The best shape of cluster for the infinite-U Hubbard model on the checkerboard lattice at n = 1/3

Spin-½ electrons move on an infinite two-dimensional lattice with sites A and B in each cell, and the operators c are projected so that no site is doubly occupied. Each cell's bonds, with the far end's cell offset in brackets, are of two types:
  α (sides): A–B, A–B(1,0), B–A(0,1), A–B(1,−1)
  β (diagonals): A–A(1,0), B–B(0,1)
Each site has six bonds.

  H = −Σ_bonds t T_ij,

with T_ij = Σ_σ (c†_iσ c_jσ + h.c.) and n_i = n_i↑ + n_i↓. Here t = −1. There are n = 1/3 electrons per site, or 2/3 per cell, and e is the ground-state energy per site.

Which of these clusters of seven sites gives the highest lower bound on e? Sites are named by position, so B10 is site B of cell (1,0).
  (a) A00 B00 B01 B02 B03 B04 B05
  (b) A00 B00 A01 B01 B02 A03 A11
  (c) A00 A01 B01 A10 B10 A11 A21
  (d) A01 A02 B10 A11 A12 B21 A22
  (e) A02 B02 A03 B10 B11 A12 B12
  (f) A01 B01 B10 A11 B11 B20 B21
  (g) A01 B01 A02 B10 A11 B11 B12
  (h) A00 B00 A01 B01 B10 A11 B11
  (i) A01 A02 B10 A11 B11 A12 B12

Bounds are rounded outwards (lower ones down, upper ones up), and a tiny safety margin can shift even round values. Gaps come from the printed numbers.

Averaging a ground state over the lattice's symmetries keeps its energy and gives equivalent terms equal means. All sites are equivalent. So if a cluster operator h has the same total coefficient, for each type of term, as one cell of H − μ Σ n_i, then 2e − (2/3)μ = ⟨h⟩, which is at least the lowest level λ of h over all sectors of particle number and Sᶻ. Each bound has its own best μ, and a cluster's means refer to a mixture of the lowest states of h with the right density. A cell has four α bonds and two β bonds, so with the sites numbered as listed, equal weights are:
cluster | bonds | shape | weight of a bond (α, β) | of a site
(a) | α 12, β 23 34 45 56 67 | path | 4, 2/5 | 2/7
(b) | α 12 23 34 56, β 24 37 45 | triangle, four dangling sites | 1, 2/3 | 2/7
(c) | α 15 23 25 45 56, β 14 26 67 | two triangles, two dangling sites | 4/5, 2/3 | 2/7
(d) | α 13 34 46 56 67, β 14 25 57 | two triangles, one dangling site | 4/5, 2/3 | 2/7
(e) | α 12 15 17 23 37 56 67, β 16 45 57 | four triangles, 4-ring, one dangling site | 4/7, 2/3 | 2/7
(f) | α 12 13 15 34 45 46 47, β 14 35 67 | five triangles, one dangling site | 4/7, 2/3 | 2/7
(g) | α 12 14 16 23 36 37 45 56, β 15 46 67 | five triangles, 4-ring | 1/2, 2/3 | 2/7
(h) | α 12 15 23 34 35 37 56 67, β 24 36 57 | five triangles, 4-ring | 1/2, 2/3 | 2/7
(i) | α 13 15 25 27 34 45 56 67, β 14 26 35 57 | eight triangles | 1/2, 1/2 | 2/7

Upper bounds come from trial states. Uncorrelated sites, filled at random, have energy 0. A Fermi sea with one fixed spin direction on each site (a net spin of 0.17 per site) gives e ≤ −0.666612. Separate strips holding 5/6 of the bonds, in matrix-product states of bond dimension 20, give e ≤ −0.666666. A gap is the distance from a lower bound to −0.666666, relative to the energy 0.666666 gained over the uncorrelated sites.

Each bound is at its best μ. N lists the particle numbers in one optimal mixture, with uncertified probabilities.
cluster | equal weights | optimized weights | gap | N | seconds
(a) | −2.422692 | −1.865511 | 180% | 2 (0.67), 3 (0.33) | 0.9
(b) | −1.582856 | −1.000001 | 50% | 1 (0.157), 2 (0.579), 3 (0.145), 4 (0.013), 5 (0.102), others (0.004) | 0.4
(c) | −1.377236 | −1.000001 | 50% | 0 (0.01), 1 (0.11), 2 (0.58), 3 (0.15), 4 (0.12), 5 (0.03) | 0.3
(d) | −1.299342 | −1.000001 | 50% | 0 (0.02), 1 (0.29), 2 (0.30), 3 (0.19), 4 (0.13), 5 (0.07) | 0.3
(e) | −1.193755 | −0.666667 | 0.00015% | 0 (0.02), 1 (0.18), 2 (0.63), 3 (0.01), 4 (0.03), 5 (0.03), 6 (0.10) | 0.3
(f) | −0.986029 | −0.666667 | 0.00015% | 0 (0.021), 1 (0.293), 2 (0.381), 3 (0.103), 4 (0.069), 5 (0.101), 6 (0.032) | 0.3
(g) | −1.069089 | −0.666667 | 0.00015% | 0 (0.03), 1 (0.21), 2 (0.45), 3 (0.13), 4 (0.09), 5 (0.05), 6 (0.04) | 0.4
(h) | −1.046000 | −0.666667 | 0.00015% | 0 (0.010), 1 (0.157), 2 (0.632), 3 (0.059), 4 (0.039), 5 (0.036), 6 (0.067) | 0.2
(i) | −0.744772 | −0.666667 | 0.00015% | 0 (0.040), 1 (0.178), 2 (0.401), 3 (0.194), 4 (0.163), 5 (0.024) | 0.2

Clusters (e), (f), (g), (h) and (i) tie for best after optimization, while with equal weights (i) is best. Reweighting helps (b) most, by 0.582855.

The weights of (a), at μ = −4.37, round to
  h = 4 T_12 + 1.05 T_23 + 0.78 T_34 + 0.12 T_45 + 0.03 T_56 + 0.02 T_67 + 3.37 n_1 + 4.17 n_2 + 0.71 n_3 + 0.37 n_4 + 0.1 n_5 + 0.01 n_6 + 0.01 n_7.
With 0, 1, 2, … electrons the lowest levels are about 0.00, −0.797, −0.820, −0.816, −0.782, −0.60, 0.86, 8.74. The proved minimum gives e ≥ [−0.819999 − 4.37 × 2/3]/2 ≥ −1.866667. A separate certificate, not shown, has less rounded coefficients, and its own minimum over all particle numbers gives −1.865511.

For (e), at μ = −2, h is the sum over rows of the coefficient times the average of the operators.
operators | equal share | mean at equal shares (uncertified) | optimized coefficient, rounded
T_ij on α bonds, total 4:
  T_12 | 1/7 | −0.64 | 0
  T_15 | 1/7 | −0.37 | 1
  T_17 | 1/7 | −0.21 | 1
  T_23 | 1/7 | −0.45 | 0
  T_37 | 1/7 | −0.58 | 0
  T_56 | 1/7 | −0.13 | 1
  T_67 | 1/7 | −0.10 | 1
T_ij on β bonds, total 2:
  T_16 | 1/3 | −0.26 | 1
  T_45 | 1/3 | −0.73 | 0
  T_57 | 1/3 | −0.47 | 1
n_i, total 4:
  n_1 | 1/7 | 0.41 | 1
  n_2 | 1/7 | 0.28 | 0
  n_3 | 1/7 | 0.26 | 0
  n_4 | 1/7 | 0.25 | 0
  n_5 | 1/7 | 0.54 | 1
  n_6 | 1/7 | 0.21 | 1
  n_7 | 1/7 | 0.38 | 1
The levels are about 0.000, 0.000, 0.000, 0.000, 0.000, 0.000, 0.000, 4.00. The proved minimum gives e ≥ [−0.000001 − 2 × 2/3]/2 ≥ −0.666668. Keeping more decimals of the minimum gives −0.666667. Equal weights let ⟨T_67⟩ exceed ⟨T_12⟩ by 0.54, and the optimum brings both to about −0.20. Sites 2, 3 and 4 end up unused.

Two shapes can share H, each adding its own λ. Pairing (e) with (a), (b), (c), (d), (f), (g), (h) or (i) gains nothing at this precision.

Result: −0.666667 ≤ e ≤ −0.666666, so the bounds meet to within a few units of the last digit. The lower bound comes from cluster (e), as worked above.